Certified bond orders and spin correlations of 1,4-naphthoquinodimethane in the Hubbard model

The molecule is C₁₂H₁₀, with the SMILES C=C1C=CC(=C)C2=CC=CC=C12. Its 12 carbons, numbered in that order, have one π orbital each, and the 13 bonds are 1–2–3–4–5–6, 7–8–9–10–11–12, 2–12, 5–7 and 7–12. The Hamiltonian is H = −t Σ hᵢⱼ + U Σ nᵢ↑nᵢ↓, where hᵢⱼ = Σσ (c†ᵢσ cⱼσ + h.c.) hops along a bond. Here t = 1 and U = 1.5, so energies are in units of t.

Consider the lowest state of this finite lattice model with 12 π electrons and total spin S = Sᶻ = 0, or the equal mixture if there are several. We bound its expectation values of 11 local operators X, such as h₃₄, n₁↑n₁↓ and S₃·S₄. A bond's order is ⟨hᵢⱼ⟩/2.

Bounds are rounded outwards (lower ones down, upper ones up). Ratios and percentages come from the printed numbers.

The Hückel levels are ±2.393, ±1.698, ±1.587, ±1, ±0.863 and ±0.359, so 12 free electrons close a shell below a gap of 0.718. Atom by atom, the frontier orbitals are (0.55, 0.20, −0.31, −0.31, 0.20, 0.55, −0.17, −0.09, 0.14, 0.14, −0.09, −0.17) at −0.359 and (0.55, −0.20, −0.31, 0.31, 0.20, −0.55, 0.17, −0.09, −0.14, 0.14, 0.09, −0.17) at 0.359. A Lanczos vector of spin 0 over 853,776 determinants shows that the lowest singlet has ⟨H⟩ ≤ −11.8146, against −11.3046 for the best determinant found, a correlation energy of 0.5100. So that singlet's ⟨X⟩ lies between the least and greatest values over all moments that obey its ceiling on ⟨H⟩, make ⟨A†B⟩ a positive semidefinite matrix, and have ⟨A†Z⟩ = 0 for Z = Σnᵢ − 12 and the total Sᶻ and S⁺. They are also invariant under spin rotations, particle–hole conjugation and the symmetry (1↔6, 2↔5, 3↔4, 7↔12, 8↔11, 9↔10). A and B run over 1, cᵢσ, nᵢ, nᵢ↑nᵢ↓, cᵢ↑cᵢ↓ and the spins Sᵢ and the families below, together with adjoints, spin-rotated images and i ↔ j.

level | added | moments | ⟨H⟩ ≥ | room under the ceiling | room/correlation energy | seconds for all X
1 | nᵢ↓cᵢ↑ on the 12 atoms | 222 | −12.1395 | 0.3249 | 64% | 1.2
2 | Sᶻᵢcⱼ↑ + S⁻ᵢcⱼ↓ on the 13 bonds | 426 | −11.9611 | 0.1465 | 29% | 3.2
3 | Sᶻᵢcₖ↑ + S⁻ᵢcₖ↓ on the 18 pairs i, k two bonds apart; nᵢcⱼ↑ on the 13 bonds; c†ᵢσ cⱼσ′ and cᵢσ cⱼσ′ on the 13 bonds | 1688 | −11.8869 | 0.0723 | 14% | 65
4 | stationarity conditions, ⟨[H, A†B]⟩ = 0, true of any eigenstate, for A and B of the form cᵢ↑ or nᵢ↓cᵢ↑ | 1726 | −11.8864 | 0.0718 | 14% | 69

Each end of each interval on ⟨X⟩ has its own verified certificate.

X | free electrons | level 1 | level 2 | level 3 | level 4 | symmetry-averaged trial state
h₁₂ | 1.579 | [0.84, 1.79] | [1.06, 1.72] | [1.199, 1.661] | [1.287, 1.580] | 1.492
h₂₃ | 0.909 | [0.41, 1.44] | [0.56, 1.28] | [0.652, 1.159] | [0.787, 1.040] | 0.893
h₂,₁₂ | 0.786 | [0.32, 1.28] | [0.47, 1.13] | [0.562, 1.024] | [0.694, 0.896] | 0.775
h₃₄ | 1.621 | [0.69, 1.89] | [1.04, 1.80] | [1.248, 1.747] | [1.344, 1.640] | 1.545
h₇₈ | 1.234 | [0.62, 1.61] | [0.82, 1.50] | [0.943, 1.414] | [1.079, 1.281] | 1.197
h₃₄ − h₂,₁₂ | 0.835 | [−0.19, 1.30] | [0.17, 1.14] | [0.394, 1.050] | [0.528, 0.893] | 0.770
n₁↑n₁↓ | 0.250 | [0.02, 0.27] | [0.075, 0.223] | [0.100, 0.207] | [0.118, 0.190] | 0.161
n₇↑n₇↓ | 0.250 | [0.09, 0.31] | [0.139, 0.262] | [0.161, 0.246] | [0.182, 0.235] | 0.209
S₁·S₃ | 0.000 | [−0.65, 0.65] | [−0.41, 0.58] | [−0.063, 0.102] | [−0.062, 0.100] | 0.038
S₂·S₁₂ | −0.058 | [−0.57, 0.57] | [−0.23, 0.03] | [−0.162, −0.009] | [−0.150, −0.018] | −0.074
S₃·S₄ | −0.246 | [−0.66, 0.66] | [−0.51, −0.14] | [−0.448, −0.202] | [−0.385, −0.246] | −0.330

Level 2 proves that bond 3–4 has a higher order than 2–12 and that the interaction lowers ⟨n₁↑n₁↓⟩. Level 3 proves that the interaction lowers ⟨n₇↑n₇↓⟩. No level proves that the interaction lowers ⟨S₃·S₄⟩ or that the spins on atoms 1 and 3 are ferromagnetically correlated, as in the trial state. Subtracting level 4's intervals of h₃₄ and h₂,₁₂ would give [0.448, 0.946], 1.36 times as wide as bounding the difference itself. Stationarity narrows the intervals by 2% for S₁·S₃ up to 57% for h₇₈.

A worse trial state raises the ceiling. At level 3 the interval for h₂,₁₂ then grows like this:

ceiling raised by | room | interval | width/√room
0 | 0.0723 | [0.562, 1.024] | 1.7
0.07 | 0.1423 | [0.467, 1.112] | 1.7
0.2 | 0.2723 | [0.339, 1.227] | 1.7
1 | 1.0723 | [−0.122, 1.593] | 1.7

From the first row to the third, the width goes as the room to the power 0.49, near the ½ expected if the least energy at fixed ⟨X⟩ is quadratic in ⟨X⟩.